One electron in CLi₂¹¹⁺, with neighbouring nuclei 0.5 bohr apart

Nuclei of charges 6, 3 and 3 are fixed in that order on a line, 0.5 bohr apart. In atomic units and in the continuum, an electron has h = −∇²/2 − Σ Zₖ/rₖ. Bound its lowest level E.

Final and intermediate bounds are rounded outwards (lower ones down, upper ones up), with their coefficients rounded in the safe direction. Gaps come from the printed bounds.

1. The united atom. With kinetic shares 1/2, 1/4, 1/4, h is an average of atoms of charge 12, so E ≥ −12²/2 = −72.

2. One function on each nucleus. With K = (κ² − ∇²)/2, each 1/rₖ is K/κ on e^(−κrₖ) and at most K/(2κ) on its K-orthogonal complement (Coulomb Sturmians). In K's inner product their normalized overlap is S = (1 + κd)e^(−κd) at distance d. So h's nth level is at least −κ²/2 if Σ Zₖ + λₙ ≤ 2κ, where λₙ is the nth largest eigenvalue of SₖₗZₗ.
At κ = 9.03, S is at most 0.0604 (d = 0.5) and 0.0013 (d = 1), and λ₁ is at most the largest row sum with the weights 1, 0.12, 0.01:
nucleus 1: 6 + 0.36·0.0604 + 0.03·0.0013 ≤ 6.022
nucleus 2: 3 + (6.03·0.0604)/0.12 ≤ 6.036
nucleus 3: 3 + (0.36·0.0604 + 6·0.0013)/0.01 ≤ 5.955
As 12 + 6.036 ≤ 2·9.03, E ≥ −9.03²/2 ≥ −40.78.

3. A ball around each nucleus. For any vector field F, −∇² ≥ div F − F². Take F outward, of size Z(1 − x²) with x = r/a, in disjoint balls of radius a, and zero outside. In a ball that leaves the potential −W, with W ≤ Z²(1 − x²)²/2 + 2Zx/a + Σ Zₖ/(dₖ − ax), summed over the other nuclei at distances dₖ. That sum is convex, so it lies below its chord. The resulting quartic is convex for x ≥ 0.6, and below that x² − x⁴/2 ≥ 0.82x². Outside the balls the attraction is harmonic, so it peaks on a surface, where it's below W. Hence E ≥ −max W.
Nucleus 1, a = 0.3: the chord runs from 3/0.5 + 3 = 9 to 3/0.2 + 3/0.7 ≤ 19.29, so
W ≤ 27 + 50.29x − 36x² + 18x⁴ ≤ max(27 + 0.6·50.29 − 0.36·29.52, 59.29) = 59.29.
Nucleus 2, a = 0.2: the chord runs from 9/0.5 = 18 to 9/0.3 = 30, so
W ≤ 22.5 + 42x − 9x² + 9x⁴/2 ≤ max(22.5 + 0.6·42 − 0.36·7.38, 60) = 60.
Nucleus 3, a = 0.2: the chord runs from 3/0.5 + 6 = 12 to 3/0.3 + 6/0.8 = 17.5, so
W ≤ 16.5 + 35.5x − 9x² + 9x⁴/2 ≤ max(16.5 + 0.6·35.5 − 0.36·7.38, 47.5) = 47.5.
So E ≥ −60.

4. A trial state. Put e^(−s) at nucleus 1, with s = 6r. Its kinetic energy is (1/2)·6², and its potential is 6·v(s), with v = 1/s − (1/s + 1)e^(−2s).
Charge 6 at the centre: v = 1.
Charge 3 at distance 0.5: s = 3 and v ≥ 0.33002.
Charge 3 at distance 1: s = 6 and v ≥ 0.16665.
So E ≤ (1/2)·6² − 6·(6 + 3·0.33002 + 3·0.16665) ≤ −26.94.

Result: −40.78 ≤ E ≤ −26.94. Relative to the trial state's total binding, 26.94, the gaps are 167% (united atom), 51.4% (Sturmians) and 123% (balls). A Gaussian basis gives −27.50 (uncertified), 13.28 above the lower bound and 0.56 below the upper. The nuclei repel by 27/0.5 + 18 = 72, so the total is at least 31.22, above the −18 of separated nuclei.

Second case. Nuclei of charges 6, 3 and 3 are fixed in that order on a line, 2 bohr apart.

1. The united atom. As in the last case.

2. A ball around each nucleus.
Nucleus 1, a = 1.3: the chord runs from 3/2 + 3/4 = 2.25 to 3/0.7 + 3/2.7 ≤ 5.397, so
W ≤ 20.25 + 12.38x − 36x² + 18x⁴ ≤ max(20.25 + 12.38²/(4·29.52), 14.63) ≤ 21.55.
Nucleus 2, a = 0.7: the chord runs from 9/2 = 4.5 to 9/1.3 ≤ 6.924, so
W ≤ 9 + 11.00x − 9x² + 9x⁴/2 ≤ max(9 + 0.6·11.00 − 0.36·7.38, 15.5) = 15.5.
Nucleus 3, a = 0.7: the chord runs from 3/2 + 6/4 = 3 to 3/1.3 + 6/3.3 ≤ 4.126, so
W ≤ 7.5 + 9.698x − 9x² + 9x⁴/2 ≤ max(7.5 + 0.6·9.698 − 0.36·7.38, 12.698) ≤ 12.70.
So E ≥ −21.55.

3. A trial state. Put e^(−s) at nucleus 1, with s = 6r. Its kinetic energy is (1/2)·6², and its potential is 6·v(s), with v = 1/s − (1/s + 1)e^(−2s).
Charge 6 at the centre: v = 1.
Charge 3 at distance 2: s = 12 and v ≥ 0.083333.
Charge 3 at distance 4: s = 24 and v ≥ 0.041666.
So E ≤ (1/2)·6² − 6·(6 + 3·0.083333 + 3·0.041666) ≤ −20.24.

Result: −21.55 ≤ E ≤ −20.24. Relative to the trial state's total binding, 20.24, the gaps are 256% (united atom) and 6.5% (balls). The nuclei repel by 27/2 + 18/4 = 18, so the total is at least −3.55, above the −18 of separated nuclei.

Third case. Nuclei of charges 6, 3 and 3 are fixed in that order on a line, 3 bohr apart.

1. The united atom. As in the last case.

2. A ball around each nucleus.
Nucleus 1, a = 1.95: the chord runs from 3/3 + 3/6 = 1.5 to 3/1.05 + 3/4.05 ≤ 3.598, so
W ≤ 19.5 + 8.252x − 36x² + 18x⁴ ≤ max(19.5 + 8.252²/(4·29.52), 9.752) ≤ 20.08.
Nucleus 2, a = 1.05: the chord runs from 9/3 = 3 to 9/1.95 ≤ 4.616, so
W ≤ 7.5 + 7.331x − 9x² + 9x⁴/2 ≤ max(7.5 + 7.331²/(4·7.38), 10.331) ≤ 10.34.
Nucleus 3, a = 1.05: the chord runs from 3/3 + 6/6 = 2 to 3/1.95 + 6/4.95 ≤ 2.751, so
W ≤ 6.5 + 6.466x − 9x² + 9x⁴/2 ≤ max(6.5 + 6.466²/(4·7.38), 8.466) ≤ 8.47.
So E ≥ −20.08.

3. A trial state. Put e^(−s) at nucleus 1, with s = 6r. Its kinetic energy is (1/2)·6², and its potential is 6·v(s), with v = 1/s − (1/s + 1)e^(−2s).
Charge 6 at the centre: v = 1.
Charge 3 at distance 3: s = 18 and v ≥ 0.055555.
Charge 3 at distance 6: s = 36 and v ≥ 0.027777.
So E ≤ (1/2)·6² − 6·(6 + 3·0.055555 + 3·0.027777) ≤ −19.49.

Result: −20.08 ≤ E ≤ −19.49. Relative to the trial state's total binding, 19.49, the gaps are 269% (united atom) and 3.0% (balls). The nuclei repel by 27/3 + 18/6 = 12, so the total is at least −8.08, above the −18 of separated nuclei.